Density-matrix conditions for an open chain of 6 sites in the attractive Hubbard model

The six sites have one orbital each, and the five bonds are 1–2–3–4–5–6. The Hamiltonian is H = −t Σ hᵢⱼ + U Σ nᵢ↑nᵢ↓, where hᵢⱼ = Σσ (c†ᵢσ cⱼσ + h.c.) hops along a bond. Here t = 1 and U = −6, so energies are in units of t.

We bound E₀, the lowest energy of this finite lattice model with four electrons and any spin, by minimizing ⟨H⟩ under conditions that every two-electron density matrix obeys. The dual solutions are verified in interval arithmetic.

Bounds are rounded outwards (lower ones down, upper ones up, after a tiny safety margin that can shift even round values). Gaps, gains and their percentages come from the printed numbers, and those marked ≤ are rounded up.

The one-electron levels are ±1.802, ±1.247 and ±0.445, so four free electrons close a shell below a gap of 0.802. The best determinant found gives E₀ ≤ −13.3322 and a numerical eigenvector of spin 0 over 225 determinants gives E₀ ≤ −13.9706, a correlation energy of 0.6384.

Averaged over spin rotations and the symmetry (1↔6, 2↔5, 3↔4), the one- and two-electron density matrices have 201 distinct entries, which fix ⟨H⟩ and are tied by ⟨Σnᵢ⟩ = 4 and ⟨c†c(Σnᵢ − 4)⟩ = 0. Condition D asks for ⟨A†A⟩ ≥ 0 for every combination A of products cc, which gives blocks of 21 singlet and 15 triplet pairs. Alone, it lets all 6 electron pairs take the ground state of two electrons with the one-body terms divided by 3. That energy is at least −6.1366 for a singlet and −1.0164 for a triplet, so E₀ ≥ 6×(−6.1366) = −36.8196.

Q does the same for c†c†, and G for c†c less a constant, with 36 charge and 36 spin operators. T1 and T2 ask for ⟨A†A + AA†⟩ ≥ 0 with A made of ccc or of c†cc, in which three-electron terms cancel; T2 has 216 spin-½ and 90 spin-3/2 operators. Symmetry splits the blocks further.

conditions | largest block | seconds | E₀ ≥ | gap/correlation energy
DQ | 12 | 0.06 | −36.777 | 3572%
DG | 18 | 0.1 | −14.0457 | 12%
DQG | 18 | 0.1 | −14.0457 | 12%
DQG + T1 | 35 | 0.2 | −14.0335 | 9.9%
DQG + T2 terms within a bond | 18 | 0.1 | −14.0454 | 12%
DQG + T2 terms on any two sites | 48 | 0.2 | −13.9883 | 2.8%
DQG + T1 + T2 | 108 | 1.2 | −13.9743 | 0.58%

The optima found violate the missing conditions by these lowest eigenvalues, for A with a unit vector of coefficients over distinct products of spin orbitals.

optimum | Q (singlet, triplet) | G (charge, spin) | T1 (spin ½, 3/2) | T2 (spin ½, 3/2)
D | −0.33, −0.31 | −1.3, −1.6 | −0.65, −0.62 | −1.6, −1.6
DQ | imposed | −0.98, −1.1 | −0.37, −0.34 | −1.1, −1.1
DG | ≥ 0, ≥ 0 | imposed | −0.067, ≥ 0 | −0.085, −0.077
DQG | imposed | imposed | −0.067, ≥ 0 | −0.085, −0.077
DQG + T1 | imposed | imposed | imposed | −0.038, −0.023

A most violated T2 operator at the DQG optimum has 11%, 47% and 42% of its weight on one, two and three sites. Of the 0.0714 that T1 and T2 gain together, T1 alone brings 17% and T2 within bonds 0.4%. Taking one block out of DQG lowers its unrounded bound by 22.499 for G's spin block, 0.028 for D's singlets, 0.018 for G's charge block and 0.006 for D's triplets, and by under 0.001 for Q's singlets or Q's triplets. Some of the uncertified optimal moments compare with the symmetry-averaged trial state's as follows.

moment | DQ | DQG | all five | trial state
⟨n₁⟩ | 0.428 | 0.300 | 0.298 | 0.294
⟨n₂⟩ | 0.785 | 1.000 | 1.089 | 1.099
⟨n₃⟩ | 0.787 | 0.700 | 0.612 | 0.607
⟨n₁↑n₁↓⟩ | 0.632 | 0.124 | 0.122 | 0.119
⟨n₂↑n₂↓⟩ | 1.155 | 0.444 | 0.486 | 0.491
⟨n₃↑n₃↓⟩ | 1.155 | 0.297 | 0.255 | 0.253
⟨h₁₂⟩ | 0.252 | 0.650 | 0.692 | 0.694
⟨h₂₃⟩ | 0.320 | 0.875 | 0.879 | 0.881
⟨h₃₄⟩ | 0.322 | 0.608 | 0.470 | 0.458
⟨S₁·S₂⟩ | −0.015 | −0.034 | −0.037 | −0.037
⟨S₂·S₃⟩ | −0.018 | −0.045 | −0.047 | −0.047
⟨S₃·S₄⟩ | −0.019 | −0.027 | −0.023 | −0.022
natural occupation 1 | 1.077 | 1.557 | 1.540 | 1.542
natural occupation 2 | 0.894 | 1.354 | 1.435 | 1.444
natural occupation 3 | 0.701 | 0.507 | 0.467 | 0.462
natural occupation 4 | 0.558 | 0.250 | 0.231 | 0.231

As the electron number N varies, the first three rungs give these lower bounds.

N | best determinant | trial spin | E₀ ≤ | DQ | DG | DQG | last gap/correlation energy
2 | −6.67619 | 0 | −7.13187 | −7.13188 | −7.13188 | −7.13188 | ≤0.01%
3 | −8.287 | 1/2 | −8.819 | −18.907 | −10.590 | −10.590 | 333%
4 | −13.3322 | 0 | −13.9706 | −36.777 | −14.0457 | −14.0457 | 12%
5 | −14.489 | 1/2 | −15.426 | −60.660 | −17.341 | −17.328 | 203%
6 | −19.629 | 0 | −20.266 | −90.001 | −20.493 | −20.458 | 30%